Bounds on the addition energy of a 12-site piece of the triangular lattice in the extended Hubbard model

The sites, with one orbital each, lie on a triangular grid:

       1
 2   3   4   5   6
   7       8       9  10
            11  12

The 15 nearest-neighbour bonds are 2–3–4–5–6, 9–10, 11–12, 1–3, 1–4, 2–7, 3–7, 4–8, 5–8, 6–9, 8–11 and 9–12. The Hamiltonian is H = −t Σ hᵢⱼ + U Σ nᵢ↑nᵢ↓ + V Σ (nᵢ − 1)(nⱼ − 1), where hᵢⱼ = Σσ (c†ᵢσ cⱼσ + h.c.) hops along a bond. Here t = 1, U = 3 and V = 1.5 on the bonds, so energies are in units of t.

E(N) is the lowest energy of this finite lattice model with N electrons and any spin. We bound Δ = E(7) + E(5) − 2E(6).

Bounds are rounded outwards (lower ones down, upper ones up). Differences and percentages come from the printed numbers.

The one-electron levels are −2.9027, −2.1267, −1.6021, −1.0555, −0.6625, −0.0271, 0.7949, 1, 1.2267, 1.4205, 1.8331 and 2.1015, so six free electrons close a shell below a gap of 0.5466. Site by site, the frontier orbitals are (0.05, −0.31, −0.19, 0.27, 0.25, −0.17, −0.31, 0.31, −0.53, −0.33, −0.02, −0.35) at −1.6021 and (0.09, −0.10, −0.01, 0.10, 0.27, 0.44, −0.10, −0.25, 0.19, 0.18, −0.63, −0.42) at −1.0555. The interaction alone is least for occupations such as 002010011000, 011110001010 and 011110002010, with 5, 6 and 7 electrons.

energy | N = 5 | N = 6 | N = 7 | second difference
free electrons | −11.6609 | −13.2630 | −14.3185 | 0.5466
least interaction energy | 1.5 | 0 | −1.5 | 0
best determinant found (upper bounds) | −6.430 | −9.606 | −11.787 | 0.995
Lanczos vector (upper bounds) | −6.686 | −9.946 | −12.136 | 1.070

The Lanczos vectors have spins 1/2, 0 and 1/2. To prove Δ > 0, lower bounds on E(5) and E(7) must add up to more than 2×(−9.946) = −19.892. For each N we minimize ⟨H⟩ over moments for which ⟨A†B⟩ is a positive semidefinite matrix and ⟨A†(Σnᵢ − N)⟩ = 0, averaging over the symmetry (2↔7), and verify the dual solution in interval arithmetic. For N = 5 and 7 every multiplet has a member with total Sᶻ = ½, so that is fixed too. At odd N, operators that lead to an impossible sector are set to annihilate the state. Rung 0 draws A and B from 1, cᵢσ, nᵢ, nᵢ↑nᵢ↓, cᵢ↑cᵢ↓ and the spins Sᵢ, and each later rung adds a family, all together with adjoints, spin-rotated images and i ↔ j.

rung | added | most moments | seconds | E(5) ≥ | E(6) ≥ | E(7) ≥ | Δ ≥ | Δ ≤
0 | – | 758 | 0.8 | −9.395 | −12.944 | −15.290 | −4.793 | 7.066
1 | nᵢ↓cᵢ↑ on the 12 sites | 1092 | 2.0 | −9.214 | −12.691 | −15.004 | −4.326 | 6.560
2 | c†ᵢσ cⱼσ′ and cᵢσ cⱼσ′ on the 15 bonds | 3584 | 37 | −7.156 | −10.538 | −12.705 | 0.031 | 2.254

Rung 2 is the first to prove Δ > 0. By the last, six electrons are favoured over both 5 and 7 for every chemical potential between −9.946 + 7.156 = −2.790 and −12.705 + 9.946 = −2.759. The last brackets on the three energies are 0.470, 0.592 and 0.569 wide, which makes that on Δ 2.223 wide, or 208% of the trial states' |Δ|.

Rung 1 gives these bounds when it is told less about the sector.

rung 1 with | E(5) ≥ | E(6) ≥ | E(7) ≥ | Δ ≥ | Δ ≤
no condition on Sᶻ | −9.257 | −12.691 | −15.053 | −4.418 | 6.560
only ⟨Σnᵢ⟩ = N | −9.275 | −12.708 | −15.065 | −4.448 | 6.594

These are some of the last rung's uncertified moments, with the symmetry-averaged trial states' in brackets.

moment | N = 5 | N = 6 | N = 7
⟨n₁⟩ | 0.166 (0.172) | 0.182 (0.173) | 0.256 (0.187)
⟨n₂⟩ | 0.256 (0.273) | 0.324 (0.337) | 0.427 (0.405)
⟨n₃⟩ | 0.977 (1.069) | 1.042 (1.088) | 1.008 (1.041)
⟨n₄⟩ | 0.614 (0.569) | 0.651 (0.635) | 0.749 (0.771)
⟨n₅⟩ | 0.535 (0.579) | 0.623 (0.630) | 0.703 (0.719)
⟨n₆⟩ | 0.225 (0.159) | 0.312 (0.206) | 0.400 (0.364)
⟨n₈⟩ | 0.549 (0.624) | 0.628 (0.684) | 0.617 (0.575)
Σ⟨nᵢ↑nᵢ↓⟩ | 0.447 (0.539) | 0.691 (0.866) | 0.918 (1.044)

Around other electron numbers, rung 2 gives:

N | E(N) ≥ | E(N) ≤ | Δ ≥ | trial Δ | Δ ≤
2 | 7.660 | 7.713 | – | – | –
3 | 1.986 | 2.135 | 0.227 | 0.706 | 1.004
4 | −3.163 | −2.737 | 0.304 | 0.923 | 1.775
5 | −7.156 | −6.686 | −0.329 | 0.689 | 1.629
6 | −10.538 | −9.946 | 0.031 | 1.070 | 2.254
7 | −12.705 | −12.136 | −0.548 | 0.982 | 2.120
8 | −14.282 | −13.344 | −0.956 | 0.408 | 2.284
9 | −14.939 | −14.144 | −1.156 | 0.522 | 2.112
10 | −15.162 | −14.422 | – | – | –